Eight s and d bosons between the U(5), O(6) and SU(3) limits: the lowest L = 0 level

In the interacting boson model of a nucleus, eight bosons occupy one s and five d states. With n_d the number of d bosons, d̃_m = (−1)^m d_(−m) and T_k = [d† × d̃] coupled to rank k,
H = 30 n_d − Q·Q, Q = d†s + s†d̃ − 0.8 (√7/2) T₂,
in units of the quadrupole strength. Bound E, the lowest energy with angular momentum L = 0.

After allowing for any numerical error, bounds are rounded outwards (lower ones down, upper ones up), and gaps come from the printed numbers. In the pair matrices, diagonal elements are rounded down, and the others away from zero.

Q = 0.2 Q′ + 0.8 Q″ mixes generators of O(6) and SU(3), so Q·Q = 0.2 Q′·Q′ + 0.8 Q″·Q″ − 0.28 T₂·T₂. In the labels σ of O(6) and τ of O(5), Q′·Q′ = σ(σ + 4) − τ(τ + 3), while Q″·Q″ = C/2 − 3L(L + 1)/8 with the SU(3) Casimir C = λ² + μ² + λμ + 3λ + 3μ, and T₂·T₂ = [4n_d(n_d + 5) − 4τ(τ + 3) + L(L + 1)]/14. So at L = 0, H = f − 0.2 σ(σ + 4) − 0.4 C, with f = 30.4 n_d + 0.08 n_d² + 0.12 τ(τ + 3), and E is at least the sum of the parts' minima. This L allows τ = 0, 3, 6 with n_d = τ, τ + 2, …, and f is least at n_d = 0, τ = 0. With σ ≤ 8 and C ≤ 16·19 (at λ = 16, μ = 0), E ≥ 0 − 19.2 − 121.6 ≥ −140.80. The first two parts both conserve τ, and together are tridiagonal in n_d, since σ(σ + 4) = 8·12 − P†P with P = d̃·d̃ − s². At τ = 0 the diagonal is (−8, 49.92, 111.68, 177.28, 246.72) and the off-diagonal −0.2·(√560, √840, √648, √176), with no eigenvalue below −8.39. Next, τ = 3 has none below 78.60 and τ = 6 none below 172.92. So E ≥ −8.39 − 121.6 ≥ −129.99.

H is also a sum over 28 pairs, once one-body terms are shared among 7 partners. On the pair states (s², d²) of spin 0, (sd, d²) of spin 2 and d² of spin 4, the pair Hamiltonian, rounded so that its lowest eigenvalues can only fall, is [−1.4286, −4.4722; −4.4722, 5.7257], [1.2685, 2.9934; 2.9934, 8.4457] and 7.3257, with lowest eigenvalues ≥ −3.5783, 0.1839 and 7.3257. So E ≥ 28·(−3.5783) ≥ −100.20. Fixing ⟨L·L⟩ = 0 gives −70.06. That optimum is no state, since its unrounded moments give ⟨|d†s − s†d̃|²⟩ ≈ −17 and ⟨T₃·T₃⟩ ≈ −2.5.

Squares of one-body operators can't be negative, so they can be subtracted from H first, as can any multiple of L·L, which vanishes in this sector. The best choice, rounded, is O₁†·O₁ + 0.8899 L·L, with O₁ = −0.417 d†s + 1.23 s†d̃ + 0.388 (√7/2) T₂. The pair matrices become [−1.677, −2.1784; −2.1784, 13.8445], [−1.559, 2.4032; 2.4032, 11.8649] and −1.9772, with lowest eigenvalues ≥ −1.977, −1.9763 and −1.9772. So E ≥ 28·(−1.9772) ≥ −55.37. Unrounded, the bound is −55.36. Reoptimized, it falls to −61.54 without the squares of rank 2, while any other one kind can be left out to these digits.

The lowest L = 0 states of the three symmetry limits, and diagonalization (105 states), give upper bounds. The relaxations' moments are uncertified.
source | bound on E | ⟨n_d⟩ | ⟨n_d²⟩ | ⟨Q·Q⟩
U(5) vibrator | ≤ −39.99 | 0 | 0 | 40.00
O(6) γ-soft rotor | ≤ −11.50 | 3.11 | 12.06 | 104.84
SU(3) rotor | ≤ 15.40 | 4.98 | 26.80 | 133.93
diagonalization | ≤ −54.49 | 0.73 | 1.87 | 76.45
with squares (20 ms) | ≥ −55.36 | 0.83 | 2.22 | 80.18
pairs and L·L (20 ms) | ≥ −70.06 | 0.85 | 6.79 | 95.50
So −55.36 ≤ E ≤ −54.49, with the lower bound from the unrounded squares, which aren't printed. Relative to the quadrupole energy 76.45, the gaps are 113% for the separate Casimirs, 99% for the tridiagonal bound, 20% for pairs with ⟨L·L⟩ fixed and 1.1% with squares.

Two lower bounds and the upper bound, for even L up to 8:
L | tridiagonal | with squares | E ≤
0 | −129.99 | −55.36 | −54.49
2 | −99.92 | −49.98 | −38.77
4 | −66.43 | −37.28 | −17.87
6 | −29.56 | −17.15 | 8.14
8 | 10.69 | 10.41 | 38.92
E(2) − E(0) lies between 4.51 and 16.59, and the ratio [E(4) − E(0)]/[E(2) − E(0)] between 1.08 and 8.12.